Ground-state energy of a 4:1:2 mixture of parallel dipoles with Z = 3, 8 and 20 in 2 dimensions

Classical parallel dipoles of the species P, Q and R, with moments Z = 3, 8 and 20, fill a plane in the proportions 4:1:2. The pair energy is Z_i Z_j/r³. The dipoles are normal to the plane, and there is one per unit area on average. Bound E₀, the infimum of the energy per formula unit P₄QR₂ over all periodic arrangements, with any cell.

Bounds are rounded outwards (lower ones down, upper ones up). Gaps and other differences come from the printed bounds.

Write 1/r³ = (2/√π) ∫ √τ exp(−τr²) dτ. Each Gaussian is nonnegative and so is its transform, so it contributes at least the larger of 0 and ½[(3600/7)π/τ − 900], from the mean density and ΣZ² = 900. They cross at τ = (4/7)π. Integrating gives Onsager's smearing bound, E₀ ≥ (4π/3) × 900 × (4/7)^(3/2) ≥ 1628.

A crystal with the energy ε per particle at density 1 has ερ^(3/2) at density ρ. Coexisting crystals at equal pressure then have the mean energy ⟨ε^(2/5)⟩^(5/2), so the table gives ε^(2/5). It has the pure crystals and the best compounds tried (overall or for this composition), whose free parameters are tuned within a range.
formula | structure type | if unmixed | change | value, at most
P | triangular | – | – | 4.374208
Q | triangular | – | – | 9.586815
R | triangular | – | – | 19.953834
PR | checkerboard | 12.164021 | −0.14 | 12.028192
PR | alternating rows (b/a = 1.3) | 12.164021 | −0.078 | 12.086398
PR₂ | double rows (b/a = 3.73) | 14.760625 | −0.093 | 14.668020
P₂R | double rows (b/a = 2.51) | 9.567417 | −0.15 | 9.414682
P₂R | centred honeycomb | 9.567417 | −0.13 | 9.437643
P₃R | centred kagome | 8.269115 | −0.052 | 8.217180
P₄R | squares in squares | 7.490133 | −0.13 | 7.362659
The lowest combination with the right composition is Q + 2 P₂R, with E ≤ 1916.22. Here P₂R is c2mm with a = 1.543 and b/a = 2.513, P at (0, 0.289), R at (0, 0).

More generally, replace each pair energy by a smooth h_ij(r) that is no larger. If the matrix of Fourier transforms ĥ_ij(k) is positive semidefinite, the sum of h over all pairs and self-pairs is a sum of squares over k, so keeping k = 0 alone gives E₀ ≥ [Σ n_i n_j ĥ_ij(0)/7 − Σ n_i h_ii(0)]/2, where n = 4, 1, 2. A semidefinite program takes h_ij as a Gaussian-smoothed pair energy plus a polynomial in r² times a Gaussian, and interval arithmetic verifies it. Its dual is the relaxed optimum, a set of neighbour shells (uncertified, and counted only above 0.02 neighbours) that no crystal need have. The table has the nearest shell of the pairs with R. Gaps are relative to the size of the upper bound.
method | R around P | R around Q | R around R | lower bound | gap | seconds (per Gaussian width)
Gaussians | – | – | – | 1628 | 15% | –
degree 3 | 3.18 at 1.16 | 5.35 at 1.39 | – | 1897.6 | 0.97% | 1.4
degree 7 | 2.89 at 1.13 | 3.24 at 1.32 | 1.23 at 1.60 | 1911.27 | 0.26% | 2.1
degree 15 | 2.87 at 1.12 | 3.19 at 1.31 | 0.89 at 1.57 | 1912.12 | 0.21% | 4.6
degree 25 | 2.85 at 1.12 | 3.22 at 1.31 | 0.89 at 1.56 | 1912.24 | 0.21% | 8.6
So 1912.24 ≤ E₀ ≤ 1916.22. For comparison, Q has 6 Q around Q at 1.08; P₂R has 2 P around P at 0.83, 3 R around P at 1.12 and 2 R around R at 1.54.

Do the species mix? For one species with Z = 1 at density 1, the same method proves an energy ε of at least 4.4463725 per particle. By scaling, a fully separated state, whatever its crystals, has E ≥ 7[Σ n (Z²ε)^(2/5)/7]^(5/2) ≥ 1983.34, and the pure crystals above give E ≤ 1983.35. The combination above is lower, so mixing saves between 67.12 and 71.11 per formula unit.